Frustrating spins 1/2 on an elongated pentagonal pyramid

All 11 sites have spin s = 1/2. H = Σ J Sᵢ·Sⱼ over 20 bonds:
J = 1 on 1–11, 2–11, 3–11, 4–11, 5–11
J = −1 on 1–6, 2–7, 3–8, 4–9, 5–10
J = x on 1–2, 1–5, 2–3, 3–4, 4–5, 6–7, 6–10, 7–8, 8–9, 9–10
As x rises from 0, bound the first point x* at which the ground state's total spin changes.

Bounds are rounded outwards (lower ones down, upper ones up), and the intercepts and slopes of the states' lines are rounded up. Percentages come from the printed bounds.

Write H = A + xB. For x ≤ 0, Lieb–Mattis applies to the sublattices {1…10} and {11}, of spins 10×1/2 = 5 and 1/2, so S = 9/2. Let E be the lowest energy with S = 9/2, and F that of the other 5 sectors. Certified diagonalization (<0.1 s) gives, at x = 0:
S | multiplets | energy ≥ | slope ⟨B⟩ ≤
1/2 | 132 | −2.098 | −1.285
3/2 | 165 | −2.340 | −1.266
5/2 | 110 | −2.555 | −0.666
7/2 | 44 | −2.745 | 0.691
9/2 | 10 | −2.937 | 2.501
11/2 | 1 | −0.001 | 2.501

Split B into solvable pieces, with S(…) summing spins:
  0.5 S₁·S(2,5) ≥ −0.5×(1/2)×(1 + 1) = −0.5; likewise S₂·S(1,3), S₃·S(2,4), S₄·S(3,5) and S₅·S(1,4)
  0.5 S₆·S(7,10) ≥ −0.5×(1/2)×(1 + 1) = −0.5; likewise S₇·S(6,8), S₈·S(7,9), S₉·S(8,10) and S₁₀·S(6,9)
Pairs in several pieces get their full J: 2×0.5 = 1 on 1–2, 6–7 (and pairs equivalent by symmetry). So B ≥ −5×0.5 − 5×0.5 = −5. By Weyl, F ≥ −2.745 − 5x while E's state at x = 0 gives E ≤ −2.936 + 2.501x, so x* ≥ 0.191/7.501 ≥ 0.0254.

E and F are concave, so they lie above their chords and below their states' lines ⟨A⟩ + x⟨B⟩. The spin holds while one of E's lines is under F's chords, and has changed once one of F's lines is under E's chords. A coarse scan first finds the spin changed at x = 0.5, so start there.
x = 0.5: E ≥ −1.687 with line −2.936 + 2.501x, and F ≥ −3.471 (S = 1/2) with line −1.931 − 3.078x.
  −2.936 + 2.501x minus F's chord is −0.191 at 0 and 1.7855 at 0.5, so x* ≥ 0.5×0.191/1.9765 ≥ 0.048.
  S = 7/2's line from x = 0, −2.744 + 0.691x, minus E's chord is 0.193 at 0 and −0.7115 at 0.5, so x* ≤ 0.5×0.193/0.9045 ≤ 0.107.
x = 0.08: E ≥ −2.737 with line −2.936 + 2.501x, and F ≥ −2.69 (S = 7/2) with line −2.744 + 0.691x.
  [0, 0.08] is safe: at worst, at 0.08, −2.735 < −2.690.
  −2.936 + 2.501x minus F's chord is −0.04592 at 0.08 and 1.7855 at 0.5, so x* ≥ 0.08 + 0.42×0.04592/1.83142 ≥ 0.090.
x = 0.11: E ≥ −2.6615 with line −2.9364 + 2.5001x, and F ≥ −2.669 (S = 7/2) with line −2.7449 + 0.691x.
  −2.9364 + 2.5001x minus F's chord is −0.046392 at 0.08 and 0.007611 at 0.11, so x* ≥ 0.08 + 0.03×0.046392/0.054003 ≥ 0.1057.
  −2.7449 + 0.691x minus E's chord is 0.04738 at 0.08 and −0.00739 at 0.11, so x* ≤ 0.08 + 0.03×0.04738/0.05477 ≤ 0.1060.

So 0.1057 ≤ x* ≤ 0.1060. The width is 0.28% of the lower end, and Weyl's bound reached 24% of that end. To first order in x, S = 7/2 would cross at (−2.745 + 2.937)/(2.501 − 0.691) ≈ 0.106. Classical spins start to cant near 0.106. Further diagonalization finds a ground state with S = 7/2 at x = 0.107; S = 1/2 at x = 0.5, 1, 1.5, 2, 3, 5 and 10.